Two-electron density-matrix bounds for TiS⁺, (7e, 9o)

The bond length is set to 2.03 Å. H is the Coulomb Hamiltonian of 7 electrons in the 9 natural orbitals of a ²A₁ CASSCF/cc-pVDZ solution, with 15 inner orbitals (9 a₁, 3 b₁, 3 b₂) kept full. This finite model is defined by its integrals in double precision, and its lower bounds say nothing about the continuum.

Orbitals (C2v labels; main atomic weights; outer means beyond the valence shells):
1 (a₁): σ; S 3p 71%, Ti 3d 23%
2 (b₁), 3 (b₂): π; S 3p 75%, Ti 3d 24%
4 (a₁): Ti 3dδ
5 (b₁), 6 (b₂): π*; Ti 3d 70%, S 3p 25%
7 (a₁): σ*; Ti 3d 62%, S 3p 27%
8 (a₁), 9 (a₂): outer S dδ

The determinant Φ with occupations |222100000⟩ and unpaired spins up lies at −1245.6893 hartree. E is H's lowest doublet eigenvalue, in millihartree (mEh) from there, and −E will be called the correlation energy. How closely does each positivity condition bound E, and what does it forbid?

Energy bounds are rounded outwards (lower ones down, upper ones up). The gaps and percentages that follow come from the printed numbers, and are rounded down where marked ≥.

⟨H⟩ is linear in the one- and two-electron density matrices (the moments), so its minimum under conditions that every state obeys is a lower bound, here certified in interval arithmetic. The minimizing moments are called the optimum. With annihilators a, occupations n = a†a and their total N, ⟨B†B⟩ ≥ 0 for any linear combination B of monomials aa (D), a†a† (Q) or a†a (G). For aaa (T1) or a†aa (T2), the three-electron terms cancel in ⟨B†B + BB†⟩ ≥ 0. T2′ is ⟨B†B + CC†⟩ ≥ 0, where C is of type a†aa and B adds single annihilators to it. The moments are averaged over the doublet (Ψ's below, too), and obey the sum rules ⟨S²⟩ = 3/4 and ⟨X(N − 7)⟩ = 0 for X = 1 or a†a. So the 7 electrons form 15/2 singlet and 27/2 triplet pairs, and the 11 holes 35/2 and 75/2. The 498 distinct moments fill blocks of these sizes.
operators | A₁ | A₂ | B₁ | B₂
D, Q, spin 0 | 17 | 8 | 10 | 10
D, Q, spin 1 | 8 | 8 | 10 | 10
G, spin 0 | 25 | 16 | 20 | 20
G, spin 1 | 25 | 16 | 20 | 20
T1, spin 1/2 | 64 | 56 | 60 | 60
T1, spin 3/2 | 16 | 24 | 22 | 22
T2, spin 1/2 | 196 | 169 | 182 | 182
T2, spin 3/2 | 80 | 80 | 82 | 82

H couples Φ by V = 187 mEh to a function with occupations |112110100⟩ that lies Δ = 869 above it, so those two alone reach about Δ/2 − √(V² + Δ²/4) = −39. Full CI (1,536 ²A₁ functions) gives a state Ψ with the leading weights |222100000⟩ 0.863, |112110100⟩ 0.020, |121101100⟩ 0.020, |211111000⟩ 0.019, |202120000⟩ 0.012, |220102000⟩ 0.012 and occupations 1.914, 1.907, 1.907, 0.999, 0.085, 0.085, 0.084, 0.009, 0.009. Ψ proves E ≤ −142.06 and is numerically exact, so a lower bound's gap to that is its own slack. Among cheaper upper bounds, CISD (109 functions) gives −119, CISDT (457 functions) gives −134.9 and CISDTQ (1,014 functions) gives −139.0, with excitations counted by orbital occupations.

In the ladder, Pauli caps each spin orbital at one electron. An eigenvalue is the least value of a condition's mean square over B with coefficients of norm 1, and the last column has those below −10⁻⁵ of the next two conditions, at each optimum.
conditions | E ≥ | gap | gap over −E | seconds | eigenvalues
D | −1978 | 1835.94 | 1292% | 0.1 | Q −2.4, G −6.0
D+Pauli | −1932 | 1789.94 | 1260% | 0.1 | Q −1.0, G −4.1
DQ | −1448 | 1305.94 | 919% | 0.2 | G −2.2, T1 −0.48
DG | −164.9 | 22.84 | 16% | 0.3 | Q −0.046, T1 −0.047
DQG | −162.7 | 20.64 | 15% | 0.4 | T1 −0.014, T2 −0.023
DQG+T1 | −155.81 | 13.75 | 9.7% | 0.9 | T2 −0.0083, T2′ −0.010
DQG+T2 | −149.08 | 7.02 | 4.9% | 5.1 | T1 −0.0010, T2′ −0.0038
DQG+T1+T2 | −149.03 | 6.97 | 4.9% | 6.0 | T2′ −0.0038
DQG+T1+T2′ | −145.71 | 3.65 | 2.6% | 6.4 | –

D alone lets orbital 4 [Ti 3dδ] hold 3.41 electrons, and Pauli closes 2.5% of the D gap.

The D+Pauli optimum violates Q, for example on orbital 4 [Ti 3dδ]. For B = a†₄↑a†₄↓, B†B = (1−n₄↑)(1−n₄↓) = 1 − n₄↑ − n₄↓ + n₄↑n₄↓ has the mean 0.002 in Ψ, but −0.991 in that optimum. In all, Q closes 27% of the D+Pauli gap. Imposing this inequality alone gives E ≥ −1880, or 11% of the gain from Q.

The DQ optimum violates G, for example on orbitals 2, 3 [π] and 5, 6 [π*]. Take B₁ = a†₃↓a₆↓ and B₂ = a†₂↑a₅↑.
rounded mean of | Ψ | DQ
B₁†B₁ = (1−n₃↓)n₆↓ = n₆↓ − n₃↓n₆↓ | 0.039 | 0.141
B₂†B₂ = (1−n₂↑)n₅↑ = n₅↑ − n₂↑n₅↑ | 0.039 | 0.141
B₁†B₂ = a†₆↓a₃↓a†₂↑a₅↑ = −a†₂↑a†₆↓a₅↑a₃↓ | −0.023 | 1.079
In the last column the cross term's size exceeds the Cauchy–Schwarz limit √(0.141×0.141) = 0.141. For B = B₁ − B₂, ⟨B†B⟩ = 0.141 + 0.141 − 2×1.079 = −1.876, against 0.124 in Ψ. In all, G closes 98% of the DQ gap. Imposing this 2×2 block alone gives E ≥ −1435, or 1.0% of the gain from G. All of G on these 4 orbitals gives E ≥ −1420, or 2.2% of that gain.

The DG optimum violates Q, for example on orbitals 1 [σ], 2 [π] and 5 [π*]. Take B₁ = a†₅↑a†₅↓, B₂ = a†₁↑a†₁↓ and B₃ = a†₂↑a†₂↓.
rounded mean of | Ψ | DG
B₁†B₁ = (1−n₅↑)(1−n₅↓) = 1 − n₅↑ − n₅↓ + n₅↑n₅↓ | 0.931 | 0.919
B₂†B₂ = (1−n₁↑)(1−n₁↓) = 1 − n₁↑ − n₁↓ + n₁↑n₁↓ | 0.016 | 0.021
B₃†B₃ = (1−n₂↑)(1−n₂↓) = 1 − n₂↑ − n₂↓ + n₂↑n₂↓ | 0.018 | 0.020
B₁†B₂ = a₅↓a₅↑a†₁↑a†₁↓ = a†₁↑a†₁↓a₅↓a₅↑ | −0.020 | −0.058
B₁†B₃ = a₅↓a₅↑a†₂↑a†₂↓ = a†₂↑a†₂↓a₅↓a₅↑ | −0.109 | −0.139
B₂†B₃ = a₁↓a₁↑a†₂↑a†₂↓ = a†₂↑a†₂↓a₁↓a₁↑ | 0.004 | −0.003
For B = B₁ + 2B₂ + 5B₃, the last column gives ⟨B†B⟩ = 0.919 + 4×0.021 + 25×0.020 − 4×0.058 − 10×0.139 − 20×0.003 = −0.179, against 0.355 in Ψ. In all, Q closes 9.6% of the DG gap. Imposing this 3×3 block alone gains next to nothing. All of Q on these 3 orbitals gains next to nothing.

The DQG optimum violates T1, for example on orbitals 1 [σ], 4 [Ti 3dδ] and 7 [σ*]. Take B₁ = a₇↑a₄↓a₄↑ and B₂ = a₇↑a₁↓a₁↑ (braces are anticommutators).
rounded mean of | Ψ | DQG
{B₁†, B₁} = n₄↑n₄↓n₇↑ + (1−n₄↑)(1−n₄↓)(1−n₇↑) = 1 − n₄↑ − n₄↓ − n₇↑ + n₄↑n₄↓ + n₄↑n₇↑ + n₄↓n₇↑ | 0.001 | 0.000
{B₂†, B₂} = n₁↑n₁↓n₇↑ + (1−n₁↑)(1−n₁↓)(1−n₇↑) | 0.002 | −0.001
{B₁†, B₂} = [n₇↑ + (1−n₇↑)]a†₄↑a†₄↓a₁↓a₁↑ = a†₄↑a†₄↓a₁↓a₁↑ | 0.000 | −0.006
The last column's −0.001 for B₂ is already impossible, and the cross term makes it worse. For B = B₁ + B₂, ⟨B†B + BB†⟩ = 0.000 − 0.001 − 2×0.006 = −0.013, against 0.003 in Ψ. In all, T1 closes 33% of the DQG gap. Imposing this 2×2 block alone gains next to nothing. All of T1 on these 3 orbitals gives E ≥ −162.3, or 5.8% of the gain from T1.

The DQG optimum violates T2, for example on orbitals 2 [π], 4 [Ti 3dδ] and 5 [π*]. Take B₁ = a†₄↓a₂↓a₂↑ and B₂ = a†₄↑a₅↑a₂↑.
rounded mean of | Ψ | DQG
{B₁†, B₁} = n₂↑n₂↓(1−n₄↓) + (1−n₂↑)(1−n₂↓)n₄↓ = n₄↓ + n₂↑n₂↓ − n₂↑n₄↓ − n₂↓n₄↓ | 0.4725 | 0.4611
{B₂†, B₂} = n₂↑(1−n₄↑)n₅↑ + (1−n₂↑)n₄↑(1−n₅↑) | 0.0076 | 0.0029
{B₁†, B₂} = [n₂↑ + (1−n₂↑)]a†₂↓a†₄↑a₅↑a₄↓ = a†₂↓a†₄↑a₅↑a₄↓ | 0.0346 | 0.0540
In the last column the cross term's size exceeds the Cauchy–Schwarz limit √(0.4611×0.0029) = 0.0366. For B = B₁ − 6B₂, ⟨B†B + BB†⟩ = 0.4611 + 36×0.0029 − 12×0.0540 = −0.0825, against 0.3309 in Ψ. In all, T2 closes 66% of the DQG gap. Imposing this 2×2 block alone gains next to nothing. All of T2 on these 3 orbitals gives E ≥ −162.2, or 3.7% of the gain from T2.

The DQG+T1 optimum violates T2, for example on orbitals 3 [π] and 8, 9 [outer S dδ]. Take B₁ = a†₈↓a₉↑a₃↑ and B₂ = a†₉↓a₈↑a₃↑.
rounded mean of | Ψ | DQG+T1
{B₁†, B₁} = n₃↑(1−n₈↓)n₉↑ + (1−n₃↑)n₈↓(1−n₉↑) = n₈↓ − n₃↑n₈↓ + n₃↑n₉↑ − n₈↓n₉↑ | 0.0025 | 0.0036
{B₂†, B₂} = n₃↑n₈↑(1−n₉↓) + (1−n₃↑)(1−n₈↑)n₉↓ | 0.0028 | 0.0035
{B₁†, B₂} = −[n₃↑ + (1−n₃↑)]a†₉↑a†₉↓a₈↓a₈↑ = −a†₉↑a†₉↓a₈↓a₈↑ | −0.0019 | −0.0046
In the last column the cross term's size exceeds the Cauchy–Schwarz limit √(0.0036×0.0035) = 0.0035. For B = B₁ + B₂, ⟨B†B + BB†⟩ = 0.0036 + 0.0035 − 2×0.0046 = −0.0021, against 0.0015 in Ψ. In all, T2 closes 49% of the DQG+T1 gap. Imposing this 2×2 block alone gives E ≥ −155.75, or 0.9% of the gain from T2. All of T2 on these 3 orbitals gives E ≥ −155.66, or 2.2% of that gain.

T2′ closes 48% of the DQG+T1+T2 gap. Its eigenvalue −0.0038 at that optimum belongs to B = 0.82 a₇↑ + 0.16 a₁↑ − 0.15 a†₇↓a₇↑a₁↓ + 0.12 n₅↑a₇↑ + 0.12 n₆↑a₇↑ + …

The optima's moments, here and above, are uncertified. In this selection, n with no arrow counts both spins, and S is an orbital's spin.
rounded mean of | Ψ | DQG+T1+T2′ | DQG+T1 | DQG | DQ
n₁ | 1.914 | 1.906 | 1.895 | 1.896 | 1.163
n₂, n₃ | 1.907 | 1.898 | 1.888 | 1.889 | 1.032
n₄ | 0.999 | 0.998 | 0.994 | 0.982 | 0.996
n₅, n₆ | 0.085 | 0.095 | 0.108 | 0.109 | 0.748
n₇ | 0.084 | 0.092 | 0.095 | 0.098 | 0.772
n₈ | 0.009 | 0.010 | 0.013 | 0.014 | 0.091
n₉ | 0.009 | 0.009 | 0.011 | 0.014 | 0.418
a†₅↑a†₅↓a₂↓a₂↑ | −0.109 | −0.111 | −0.127 | −0.133 | −0.046
a†₇↑a†₇↓a₁↓a₁↑ | −0.105 | −0.107 | −0.125 | −0.132 | −0.140
a†₉↑a†₉↓a₂↓a₂↑ | −0.029 | −0.029 | −0.042 | −0.046 | −0.007
S₁·S₇ | −0.033 | −0.034 | −0.034 | −0.034 | −0.037
S₂·S₅ | −0.030 | −0.030 | −0.033 | −0.033 | 0.164

So −145.71 ≤ E ≤ −142.06. CISD provably holds at least 119/162.7 ≥ 73.1% of the correlation energy by DQG, and 119/145.71 ≥ 81.6% by DQG+T1+T2′.